Pairing of 8 active electrons in shells of a circular disc: quasi-spin bounds

Above seven frozen levels, the model keeps seven levels at ε = 0, 0.4, 0.6, 2.4, 2.8, 3.2, 5.1 (in model units), with room for Ω = 2, 1, 2, 2, 2, 2, 2 time-reversed pairs. All 8 electrons are paired (seniority 0). With p_j pairs in level j, and S₊ = Σ S_j₊ creating a pair in any state,
H = 0.8 p₂ + 1.2 p₃ + 4.8 p₄ + 5.6 p₅ + 6.4 p₆ + 10.2 p₇ − G S₊S₋, G = 0.6.
Bound the lowest energy E in this sector.

Bounds are rounded outwards (lower ones down, upper ones up), and the terms that go into them to the safe side. Gaps come from the printed numbers, unless stated otherwise.

The levels are quasi-spins 1, 1/2, 1, 1, 1, 1, 1, with S_j₊S_j₋ = p_j(Ω_j − p_j + 1). The Fermi sea p = (2, 1, 1, 0, 0, 0, 0) gives E ≤ 2 − 0.6·(2·1 + 1·1 + 1·2) = −1. The total quasi-spin is ≤ 13/2, so its Casimir gives S₊S₋ ≤ 4·10 = 40 and E ≥ 2 − 0.6·40 = −22. The state φ that attains 40 fills each level to 4/13, and has energy (4/13)·57.2 − 24 ≤ −6.40.

Cauchy–Schwarz. With weights w = 0.208, 0.125, 0.207, 0.136, 0.125, 0.115, 0.084 of sum 1, S₊S₋ ≤ Σ S_j₊S_j₋/w_j, so H ≥ Σ f_j(p_j) with convex f_j:
f₁ = −(0.6/0.208) p(3 − p), increments −5.77, 0
f₂ = 0.8 p − (0.6/0.125) p(2 − p), increments −4.00
f₃ = 1.2 p − (0.6/0.207) p(3 − p), increments −4.60, 1.20
f₄ = 4.8 p − (0.6/0.136) p(3 − p), increments −4.02, 4.80
f₅ = 5.6 p − (0.6/0.125) p(3 − p), increments −4.00, 5.60
f₆ = 6.4 p − (0.6/0.115) p(3 − p), increments −4.03, 6.40
f₇ = 10.2 p − (0.6/0.084) p(3 − p), increments −4.09, 10.20
The 4 smallest increments end at −4.03 (next: −4.02) and give p = (1, 0, 1, 0, 0, 1, 1), so E ≥ −5.77 + 0 − 4.598 + 0 + 0 − 4.035 − 4.086 ≥ −18.49.

Pair vibrations (RPA). Close the lowest three levels, with five pairs and energy 3.2. Let b = S_j₋/√Ω_j above and S_j₊/√Ω_j below. Then b†b is at most the number of excitations and [b, b†] ≤ 1, so Bogoliubov's sum of squares for true bosons, if stable, still bounds H from below. Give the bosons the coupling 0.19, and bound the other 0.41 of G by the Casimir. The modes solve
2/z + 1/(z − 0.8) + 2/(z − 1.2) + 2/(4.8 − z) + 2/(5.6 − z) + 2/(6.4 − z) + 2/(10.2 − z) = 1/0.19.
At z = 2.458 the left side is at most 0.81367 + 0.60314 + 1.58983 + 0.85398 + 0.63654 + 0.50736 + 0.25834 < 1/0.19, so this chemical potential is stable, and the roots below that are ≤ 0.255, 0.917 and 2.458. Their shifts from the closed levels give the zero-point energy, and the missing pair counts at the chemical potential, so E ≥ 3.2 − 2.458 − (0.255 − 0) − (0.917 − 0.8) − (2.458 − 1.2) − 0.41·40 ≥ −17.29.

Two-level pieces. Write H as a sum of six pieces, each with one step of the spectrum and a share of G, so that E is at least the sum of their minima. With q pairs above level k, a piece is tridiagonal in q, for two quasi-spins that Perron–Frobenius makes maximal.
k | piece | quasi-spins | q | lowest ≥
1 | 0.8 q − 0.06 S₊S₋ | 1, 11/2 | 2 to 4 | −0.069
2 | 0.4 q − 0.036 S₊S₋ | 3/2, 5 | 1 to 4 | −0.421
3 | 3.6 q − 0.342 S₊S₋ | 5/2, 4 | 0 to 4 | −7.010
4 | 0.8 q − 0.066 S₊S₋ | 7/2, 3 | 0 to 4 | −1.674
5 | 0.8 q − 0.048 S₊S₋ | 9/2, 2 | 0 to 4 | −1.411
6 | 3.8 q − 0.048 S₊S₋ | 11/2, 1 | 0 to 2 | −1.574
Piece 1 has diagonal (0.28, 0.66, 1.28) and off-diagonal −0.06·(√54, 8). Shifted by 0.069, its pivots are 0.349, 0.172, 0.0093 > 0.
Piece 2 has diagonal (−0.068, 0.008, 0.228, 0.592) and off-diagonal −0.036·(√54, √96, √84). Shifted by 0.421, its pivots are 0.353, 0.231, 0.110, 0.022 > 0.
Piece 6 has diagonal (−1.536, 2.408, 6.544) and off-diagonal −0.048·(8, √54). Shifted by 1.574, its pivots are 0.0380, 0.102, 6.9 > 0.
Summing all six, E ≥ −12.16.

Barta. No off-diagonal element of H is positive, so E is at least the least local energy Hψ/ψ of any ψ > 0. With the amplitude Π x_j^p_j on each placement of the 4 pairs, Hψ/ψ = Σ 2ε_j p_j − G[4 + (Σ p_j/x_j)(Σ (Ω_j − p_j) x_j)]. For x = 1, 0.861, 0.798, 0.496, 0.459, 0.425, 0.315, the five lowest of the 140 fillings p and the highest are
(1, 1, 2, 0, 0, 0, 0): 3.2 − 0.6·(4 + 4.668·4.39) ≥ −11.50
(2, 0, 2, 0, 0, 0, 0): 2.4 − 0.6·(4 + 4.507·4.251) ≥ −11.50
(2, 1, 1, 0, 0, 0, 0): 2 − 0.6·(4 + 4.415·4.188) ≥ −11.50
(0, 0, 0, 2, 2, 0, 0): 20.8 − 0.6·(4 + 8.39·5.937) ≥ −11.49
(0, 0, 0, 2, 0, 2, 0): 22.4 − 0.6·(4 + 8.739·6.005) ≥ −11.49
(2, 0, 0, 0, 0, 0, 2): 20.4 − 0.6·(4 + 8.35·5.217) ≥ −8.14
So E ≥ −11.50.

The projected BCS state (S₁₊ + 0.89 S₂₊ + 0.83 S₃₊ + 0.5 S₄₊ + 0.45 S₅₊ + 0.41 S₆₊ + 0.29 S₇₊)⁴|0⟩/4! has a squared norm of about 17.5, the t⁴ coefficient of (1 + t)² (1 + 0.7921 t) (1 + 0.6889 t)² (1 + 0.25 t)² (1 + 0.2025 t)² (1 + 0.1681 t)² (1 + 0.0841 t)². It has ⟨p⟩ ≈ 1.17, 0.519, 0.960, 0.463, 0.387, 0.329, 0.175 and, from unrounded values, Σ 2ε_j⟨p_j⟩ ≤ 9.84427 and ⟨S₊S₋⟩ ≥ 33.91035, so E ≤ 9.84427 − 0.6·33.91035 ≤ −10.5019. Barta's least and greatest local energies Hψ/ψ for a converged ψ > 0 (140 components, 20 ms) give −10.5112 ≤ E ≤ −10.5111, with ⟨p⟩ ≈ 1.17, 0.519, 0.968, 0.456, 0.386, 0.330, 0.171. That upper bound is a gain of 9.5111 on the sea, of which this projected state misses 0.097%.

The column G = 0.6 gives the gap from each lower bound above to −10.5111, as a share of that gain. The other two use their own gains, and retuned, unrounded bounds.
method | G = 0.15 | G = 0.6 | G = 2.4 | time
Casimir | 1019% | 121% | 21% | <1 ms
Cauchy–Schwarz | 324% | 84% | 42% | 50 ms
bosons | 113% | 71% | 14% | 0.2 s
two-level pieces | 121% | 17% | 0.95% | 0.1 s
Barta | 93% | 10% | 0.45% | 40 ms